The lowest σ level of OLi¹⁰⁺ at R = 0.61, by local energies

In atomic units and in the 3D continuum, one electron has h = −∇²/2 − 8/r₁ − 3/r₂, with the two centres fixed 0.61 apart. Bound its lowest energy E.

Final and intermediate bounds are rounded outwards (lower ones down, upper ones up), with their coefficients and those of P rounded in the safe direction. Gaps come from the printed bounds.

1. The united atom. Giving the centres 8/11 and 3/11 of the kinetic energy makes h an average of two atoms of charge 11: E ≥ −11²/2 = −60.5.

2. Separation. Put ξ = (r₁ + r₂)/0.61, η = (r₂ − r₁)/0.61, x = (1 − η)/2 and ψ = (ξ + c)^σ·e^(βη − pξ)P(x), with σ = 6.71/(2p) − 1. Then hψ/ψ + 2p²/0.61² = (GP/P − f)/(2r₁r₂), where y = 1/(ξ + c),
f = σ[2pc + σ + 1 − 2(p(c² − 1) + cσ)y + (σ − 1)(c² − 1)y²] and GP = x(1 − x)(4(p² − β²)P + 4βP′ − P″) + (1 − 2x)((2β − 3.05)P − P′).
By Barta's inequality, P > 0 and GP ≥ P·max f prove that h is at least −2p²/R², with R the distance between the centres. P comes from the power series, and a polynomial is nonnegative on [0, 1] if its coefficients' running sums are.
At p = 2.9, σ = 6.71/5.8 − 1 ≈ 0.15690, and c = 1 gives f ≤ 1.10 − 0.04y ≤ 1.1 for 0 < y ≤ 1/2.
With β = 1.8, P = 1 − 0.6x + 3.6x² has GP − 1.1P = 0.05 − 0.01x + 43.352x² + 31.056x³ − 74.448x⁴, with running sums 0.05, 0.04, 43.392, 74.448, 0.
So E ≥ −2·2.9²/0.61² ≥ −45.2030.
At p = 2.72, σ = 6.71/5.44 − 1 ≈ 0.23346, and c = 0.96 gives f ≤ 1.508 − 0.005y + 0.015y² ≤ 1.510 for 0 < y ≤ 1/1.96.
With β = 1.8, P = 1 − 0.96x + 1.9x² + 1.36x³ has GP − 1.510P = 0.0232x + 0.062144x² + 62.512496x³ − 39.854144x⁴ − 22.621696x⁵, with running sums 0, 0.0232, 0.085344, 62.59784, 22.743696, 0.122.
So E ≥ −2·2.72²/0.61² ≥ −39.7657.
At p = 2.65, σ = 6.71/5.3 − 1 ≈ 0.26604, and c = 0.95 gives f ≤ 1.677 + 0.004y + 0.020y² ≤ 1.685 for 0 < y ≤ 1/1.95.
With β = 1.9, P = 1 − 0.94x + x² + 0.26x³ + 1.16x⁴ has GP − 1.685P = 0.005 + 0.0049x − 0.002x² + 0.0259x³ + 40.9604x⁴ − 24.719x⁵ − 15.834x⁶, with running sums 0.005, 0.0099, 0.0079, 0.0338, 40.9942, 16.2752, 0.4412.
So E ≥ −2·2.65²/0.61² ≥ −37.7453.
At p = 2.63, σ = 6.71/5.26 − 1 ≈ 0.27567, and c = 0.95 gives f ≤ 1.7292 − 0.0030y + 0.0195y² ≤ 1.7328 for 0 < y ≤ 1/1.95.
With β = 2, P = 1 − 0.783x + 0.637x² + 0.051x³ + 0.435x⁴ + 0.565x⁵ has GP − 1.7328P = 0.0002 + 0.0025324x + 0.0047256x² + 0.0017692x³ − 0.0036316x⁴ + 28.8415764x⁵ − 22.156712x⁶ − 6.592194x⁷, with running sums 0.0002, 0.0027324, 0.007458, 0.0092272, 0.0055956, 28.847172, 6.69046, 0.098266.
So E ≥ −2·2.63²/0.61² ≥ −37.1777.
At p = 2.625, σ = 6.71/5.25 − 1 ≈ 0.27810, and c = 0.95 gives f ≤ 1.7425 − 0.0045y + 0.0196y² ≤ 1.7454 for 0 < y ≤ 1/1.95.
With β = 1.9, P = 1 − 0.996x + 0.763x² − 0.191x³ + 0.243x⁴ + 0.165x⁵ + 0.25x⁶ has GP − 1.7454P = 0.0006 + 0.0003184x + 0.0061998x² − 0.0043011x³ + 0.0027528x⁴ − 0.000776x⁵ + 14.110095x⁶ − 10.6595875x⁷ − 3.280625x⁸, with running sums 0.0006, 0.0009184, 0.0071182, 0.0028171, 0.0055699, 0.0047939, 14.1148889, 3.4553014, 0.1746764.
So E ≥ −2·2.625²/0.61² ≥ −37.0365.

3. A trial state. Take e^(−2.5ξ)Y with Y = 1 + 2η + 2.5η² + 3η³ + 1.7η⁴. The volume element is (ξ² − η²)dξ dη. So for charges Z₁ and Z₂ and a decay rate w in ξ, ⟨h⟩ = 2⟨w²(ξ² − 1) + (1 − η²)Y′²/Y² − R(Z₁ + Z₂)ξ − R(Z₁ − Z₂)η⟩/(R²⟨ξ² − η²⟩), with separate averages over ξ and η. The weight e^(−5ξ) on ξ > 1 gives ⟨ξ⟩ = 1.2 and ⟨ξ²⟩ = 1.48. Also
Y² = 1 + 4η + 9η² + 16η³ + 21.65η⁴ + 21.8η⁵ + 17.5η⁶ + 10.2η⁷ + 2.89η⁸ and (1 − η²)Y′² = 4 + 20η + 57η² + 97.2η³ + 88η⁴ + 5.2η⁵ − 102.76η⁶ − 122.4η⁷ − 46.24η⁸.
The weight Y² has mean 2509/225 on |η| < 1, and gives ⟨η⟩ = 13830/17563, ⟨η²⟩ ≈ 0.6666028 and ⟨(1 − η²)Y′²/Y²⟩ = 4676/2509. So
⟨h⟩ ≈ 2(2.5²·0.48 + 1.863691 − 6.71·1.2 − 3.05·0.7874509)/(0.61²(1.48 − 0.6666028)), and ⟨h⟩ ≤ −36.9387.

Result: −37.0365 ≤ E ≤ −36.9387. Relative to the trial state's total binding, 36.9387, the gaps are 63.8% (united atom), 22.4% (P of degree 2), 7.7% (P of degree 3), 2.2% (P of degree 4), 0.65% (P of degree 5) and 0.26% (P of degree 6). Numerical separation gives −36.9630 (uncertified), 0.0735 above the lower bound and 0.0243 below the upper. At p = 2.625, the best functions of ξ and η would have max f ≈ 1.74461 and min GP/P ≈ 1.75574 (uncertified), where the proof has 1.7454 for both.
With the centres' own energy 24/0.61, the total lies between 2.3077 and 2.4056, at least 34.3077 above the separated limit −32.

Second case. One electron has h = −∇²/2 − 8/r₁ − 3/r₂, with the two centres fixed 0.89 apart.

1. The united atom. As in the last case.

2. Separation. Put ξ = (r₁ + r₂)/0.89, η = (r₂ − r₁)/0.89, x = (1 − η)/2 and ψ = (ξ + c)^σ·e^(βη − pξ)P(x), with σ = 9.79/(2p) − 1. Then hψ/ψ + 2p²/0.89² = (GP/P − f)/(2r₁r₂), where y = 1/(ξ + c),
f = σ[2pc + σ + 1 − 2(p(c² − 1) + cσ)y + (σ − 1)(c² − 1)y²] and GP = x(1 − x)(4(p² − β²)P + 4βP′ − P″) + (1 − 2x)((2β − 4.45)P − P′).
At p = 4.2, σ = 9.79/8.4 − 1 ≈ 0.16548, and c = 1 gives f ≤ 1.59 − 0.05y ≤ 1.59 for 0 < y ≤ 1/2.
With β = 2.6, P = 1 − 0.9x + 7.9x² + 14x³ has GP − 1.59P = 0.06 + 0.016x + 7.106x² + 799.846x³ − 192.328x⁴ − 609.28x⁵, with running sums 0.06, 0.076, 7.182, 807.028, 614.7, 5.42.
So E ≥ −2·4.2²/0.89² ≥ −44.5399.
At p = 4, σ = 9.79/8 − 1 = 0.22375, and c = 1 gives f ≤ 2.07 − 0.10y ≤ 2.07 for 0 < y ≤ 1/2.
With β = 2.9, P = 1 − 0.8x + 4.3x² + 8.8x³ + 28x⁴ has GP − 2.07P = 0.08 + 0.156x + 0.056x² + 0.97x³ + 1645.66x⁴ − 791.888x⁵ − 850.08x⁶, with running sums 0.08, 0.236, 0.292, 1.262, 1646.922, 855.034, 4.954.
So E ≥ −2·4²/0.89² ≥ −40.3990.
At p = 3.78, σ = 9.79/7.56 − 1 ≈ 0.29497, and c = 0.96 gives f ≤ 2.523 + 0.008y + 0.017y² ≤ 2.532 for 0 < y ≤ 1/1.96.
With β = 3, P = 1 − 0.99x + 1.29x² + 1.14x³ + 4.18x⁴ + 9.29x⁵ has GP − 2.532P = 0.008 + 0.00578x + 0.026556x² − 0.008272x³ + 0.1382x⁴ + 677.686164x⁵ − 478.104104x⁶ − 196.516944x⁷, with running sums 0.008, 0.01378, 0.040336, 0.032064, 0.170264, 677.856428, 199.752324, 3.23538.
So E ≥ −2·3.78²/0.89² ≥ −36.0773.
At p = 3.747, σ = 9.79/7.494 − 1 ≈ 0.30638, and c = 0.96 gives f ≤ 2.6045 − 0.0002y + 0.0167y² ≤ 2.6088 for 0 < y ≤ 1/1.96.
With β = 3.1, P = 1 − 0.86x + 0.64x² − 0.02x³ + 0.47x⁴ + 0.85x⁵ + 1.7x⁶ has GP − 2.6088P = 0.0012 + 0.014604x + 0.05710104x² − 0.01877x³ + 0.17714024x⁴ − 0.00416236x⁵ + 147.47865368x⁶ − 117.3679694x⁷ − 30.1240612x⁸, with running sums 0.0012, 0.015804, 0.07290504, 0.05413504, 0.23127528, 0.22711292, 147.7057666, 30.3377972, 0.213736.
So E ≥ −2·3.747²/0.89² ≥ −35.4501.

3. A trial state. Take e^(−3.6ξ)Y with Y = 1 + 2η + 4η² + 11η³ + 9η⁴. The weight e^(−7.2ξ) on ξ > 1 gives ⟨ξ⟩ = 41/36 and ⟨ξ²⟩ = 853/648. Also
Y² = 1 + 4η + 12η² + 38η³ + 78η⁴ + 124η⁵ + 193η⁶ + 198η⁷ + 81η⁸ and (1 − η²)Y′² = 4 + 32η + 192η² + 640η³ + 1469η⁴ + 1704η⁵ − 369η⁶ − 2376η⁷ − 1296η⁸.
The weight Y² has mean 2001/35 on |η| < 1, and gives ⟨η⟩ = 5108/6003, ⟨η²⟩ ≈ 0.7466014 and ⟨(1 − η²)Y′²/Y²⟩ = 1926/667. So
⟨h⟩ ≈ 2(3.6²·0.316358 + 2.887556 − 9.79·1.138889 − 4.45·0.8509079)/(0.89²(1.316358 − 0.7466014)), and ⟨h⟩ ≤ −35.2254.

Result: −35.4501 ≤ E ≤ −35.2254. Relative to the trial state's total binding, 35.2254, the gaps are 71.8% (united atom), 26.4% (P of degree 3), 14.7% (P of degree 4), 2.4% (P of degree 5) and 0.64% (P of degree 6). Numerical separation gives −35.3796 (uncertified). At p = 3.747, the best functions of ξ and η would have max f ≈ 2.60813 and min GP/P ≈ 2.62377 (uncertified), where the proof has 2.6088 for both.
With the centres' own energy 24/0.89, the total lies between −8.4839 and −8.2591, at least 23.5161 above the separated limit −32.